Ground-state bootstrap of an anharmonic well in a magnetic field

A spinless particle of unit mass and charge moves in ℝ², with ħ = 1, in a uniform field B = 3 across the plane. H = ½(p − A)² + V, with A = ½B(−y, x) and
  V = −2(x² + y²) + 0.1(x² + y²)² + 3x²y² + 0.25(x² + y²)³ + 3(x³ − 3xy²).
Bound the ground energy E₀ on both sides.

Bounds, including those on V and trial energies, are rounded outwards (lower ones down, upper ones up). Widths, growth factors and percentages come from the printed numbers, and keep two significant digits.

Expanded,
  H = 0.5p_x² + 0.5p_y² − 1.5xp_y + 1.5yp_x + 0.25x⁶ + 0.75x⁴y² + 0.75x²y⁴ + 0.25y⁶ + 0.1x⁴ + 3.2x²y² + 0.1y⁴ + 3x³ − 9xy² − 0.875x² − 0.875y².
Means are averaged over the symmetry y → −y with complex conjugation. The equations of motion are
  i[H, x] = p_x + 1.5y
  i[H, y] = p_y − 1.5x
  i[H, p_x] = 1.5p_y − 1.5x⁵ − 3x³y² − 1.5xy⁴ − 0.4x³ − 6.4xy² − 9x² + 9y² + 1.75x
  i[H, p_y] = −1.5p_x − 1.5x⁴y − 3x²y³ − 1.5y⁵ − 6.4x²y − 0.4y³ + 18xy + 1.75y
and stationarity gives
  O = y: ⟨p_y⟩ − 1.5⟨x⟩ = 0
  O = p_x: 1.5⟨p_y⟩ − 1.5⟨x⁵⟩ − 3⟨x³y²⟩ − 1.5⟨xy⁴⟩ − 0.4⟨x³⟩ − 6.4⟨xy²⟩ − 9⟨x²⟩ + 9⟨y²⟩ + 1.75⟨x⟩ = 0
  O = xy: ⟨xp_y⟩ + ⟨yp_x⟩ − 1.5⟨x²⟩ + 1.5⟨y²⟩ = 0
  O = xp_x: ⟨p_x²⟩ + 1.5⟨xp_y⟩ + 1.5⟨yp_x⟩ − 1.5⟨x⁶⟩ − 3⟨x⁴y²⟩ − 1.5⟨x²y⁴⟩ − 0.4⟨x⁴⟩ − 6.4⟨x²y²⟩ − 9⟨x³⟩ + 9⟨xy²⟩ + 1.75⟨x²⟩ = 0
  O = yp_y: ⟨p_y²⟩ − 1.5⟨xp_y⟩ − 1.5⟨yp_x⟩ − 1.5⟨x⁴y²⟩ − 3⟨x²y⁴⟩ − 1.5⟨y⁶⟩ − 6.4⟨x²y²⟩ − 0.4⟨y⁴⟩ + 18⟨xy²⟩ + 1.75⟨y²⟩ = 0
No operator lowers the ground energy, so ⟨O†[H, O]⟩ ≥ 0:
  O = x − iy: −⟨xp_y⟩ + ⟨yp_x⟩ + 1.5⟨x²⟩ + 1.5⟨y²⟩ + 1 ≥ 0
  O = p_x + ip_y: −1.5⟨p_x²⟩ − 1.5⟨p_y²⟩ + 1.5⟨x⁵p_y⟩ − 1.5⟨x⁴yp_x⟩ + 3⟨x³y²p_y⟩ − 3⟨x²y³p_x⟩ + 1.5⟨xy⁴p_y⟩ − 1.5⟨y⁵p_x⟩ + 0.4⟨x³p_y⟩ − 6.4⟨x²yp_x⟩ + 6.4⟨xy²p_y⟩ − 0.4⟨y³p_x⟩ + 9⟨x²p_y⟩ + 18⟨xyp_x⟩ − 9⟨y²p_y⟩ − 1.75⟨xp_y⟩ + 1.75⟨yp_x⟩ + 4.5⟨x⁴⟩ + 9⟨x²y²⟩ + 4.5⟨y⁴⟩ + 3.8⟨x²⟩ + 3.8⟨y²⟩ − 1.75 ≥ 0
  O = p_x − ip_y: 1.5⟨p_x²⟩ + 1.5⟨p_y²⟩ − 1.5⟨x⁵p_y⟩ + 1.5⟨x⁴yp_x⟩ − 3⟨x³y²p_y⟩ + 3⟨x²y³p_x⟩ − 1.5⟨xy⁴p_y⟩ + 1.5⟨y⁵p_x⟩ − 0.4⟨x³p_y⟩ + 6.4⟨x²yp_x⟩ − 6.4⟨xy²p_y⟩ + 0.4⟨y³p_x⟩ − 9⟨x²p_y⟩ − 18⟨xyp_x⟩ + 9⟨y²p_y⟩ + 1.75⟨xp_y⟩ − 1.75⟨yp_x⟩ + 4.5⟨x⁴⟩ + 9⟨x²y²⟩ + 4.5⟨y⁴⟩ + 3.8⟨x²⟩ + 3.8⟨y²⟩ − 1.75 ≥ 0
  O = p_x − ix: −⟨p_x²⟩ + 1.5⟨xp_y⟩ − 1.5⟨yp_x⟩ − 1.5⟨x⁶⟩ − 3⟨x⁴y²⟩ − 1.5⟨x²y⁴⟩ + 3.35⟨x⁴⟩ − 1.9⟨x²y²⟩ + 0.75⟨y⁴⟩ − 9⟨x³⟩ + 9⟨xy²⟩ + 2.35⟨x²⟩ + 3.2⟨y²⟩ + 9⟨x⟩ − 0.375 ≥ 0
  O = p_y − iy: −⟨p_y²⟩ + 1.5⟨xp_y⟩ − 1.5⟨yp_x⟩ − 1.5⟨x⁴y²⟩ − 3⟨x²y⁴⟩ − 1.5⟨y⁶⟩ + 0.75⟨x⁴⟩ − 1.9⟨x²y²⟩ + 3.35⟨y⁴⟩ + 18⟨xy²⟩ + 3.2⟨x²⟩ + 2.35⟨y²⟩ − 9⟨x⟩ − 0.375 ≥ 0
Products of x and p are Weyl-ordered.

The lowest Landau level and V ≥ −14.733, which a sum of squares proves, give E₀ ≥ −13.233.

By themselves, squares O†O with O above weight 3 add nothing, since their leading terms can't cancel. They count in the rows that impose both ⟨O†O⟩ ≥ 0 and ⟨O†[H, O]⟩ ≥ 0. The weights are 1 for x and y and 3 for each momentum. The table has the least and greatest ⟨H⟩ that the constraints allow, for all O up to a weight, from exactly checked semidefinite duals. The width between them is relative to E₀ − min V ≈ 8.02.

constraints | free moments | lower | upper | width | seconds
squares only | 27 | −7.46 | none | — | 0.03
both, weight 3 | 27 | −7.46 | 1.17 | 1.1 | 0.09
both, weight 4 | 48 | −6.7206 | −0.27 | 0.80 | 0.3
both, weight 5 | 76 | −6.717532 | −1.94 | 0.60 | 1
both, weight 6 | 106 | −6.71751377 | −2.94 | 0.47 | 4
both, weight 7 | 148 | −6.71751374 | −3.04 | 0.46 | 18
both, weight 8 | 202 | −6.71751374 | −3.04 | 0.46 | 67

A trial state with 46 oscillator states a mode gives E₀ ≤ −6.71751371. With constraints left out at weight 6, and a looser tolerance that alone can cost up to 8×10⁻⁸, each bound's distance from the opposite end of the best interval, [−6.71751374, −6.71751371], grows by the factor in brackets:

restriction | lower | upper
momenta appear in no product | −6.7247 (×1.2×10⁵) | 0.52 (×1.9)
no product of two momenta | −6.71751396 (×4.2) | −2.68 (×1.1)
no O above weight 3 mixes variables | −6.71833 (×14000) | −0.63 (×1.6)
⟨O†[H, O]⟩ ≥ 0 only to weight 5, stationarity kept | −6.71751391 (×3.3) | −2.75 (×1.1)
⟨O†O⟩ only to weight 5 | −6.71751420 (×8.2) | −2.63 (×1.1)

With ⟨H⟩ at most the trial state's energy, the constraints bound other means, beside uncertified values.

mean of | certified at weight 6 | an optimum with squares only
L = xp_y − yp_x | [4.59761, 4.59762] | 4.15
x² + y² | [3.20092, 3.20093] | 3.01
x | [−1.75020, −1.75019] | −0.36
x² − y² | [3.07710, 3.07711] | 0.40
(x² + y²)² | [11.13652, 11.13653] | 9.32

The trial states (x + iy)ᵐ exp(−(x² + y²)/4v) have energies
  m = 0: 0.25/v − 1.75v + 3.8v² + 12v³ ≤ 0.965 at v = 0.28
  m = 1: 0.5/v − 1.5 − 3.5v + 11.4v² + 48v³ ≤ 1.056 at v = 0.23
At B = 0, weight 6 and a trial state put the ground energy in [−6.872504, −6.872502], so the diamagnetic shift is in [0.15498826, 0.15499029]. Keeping the zero-field state adds B²⟨x² + y²⟩/8 ≈ 3.59, which is 2200% above the shift's upper bound. In other fields, at weight 6:

B | E₀ | ⟨xp_y − yp_x⟩
1.5 | [−6.9, −3.0] | [1.56, 2.30]
4.5 | [−6.6, −2.7] | [4.9, 7.0]
6 | [−6.3, −2.4] | [6.8, 9.4]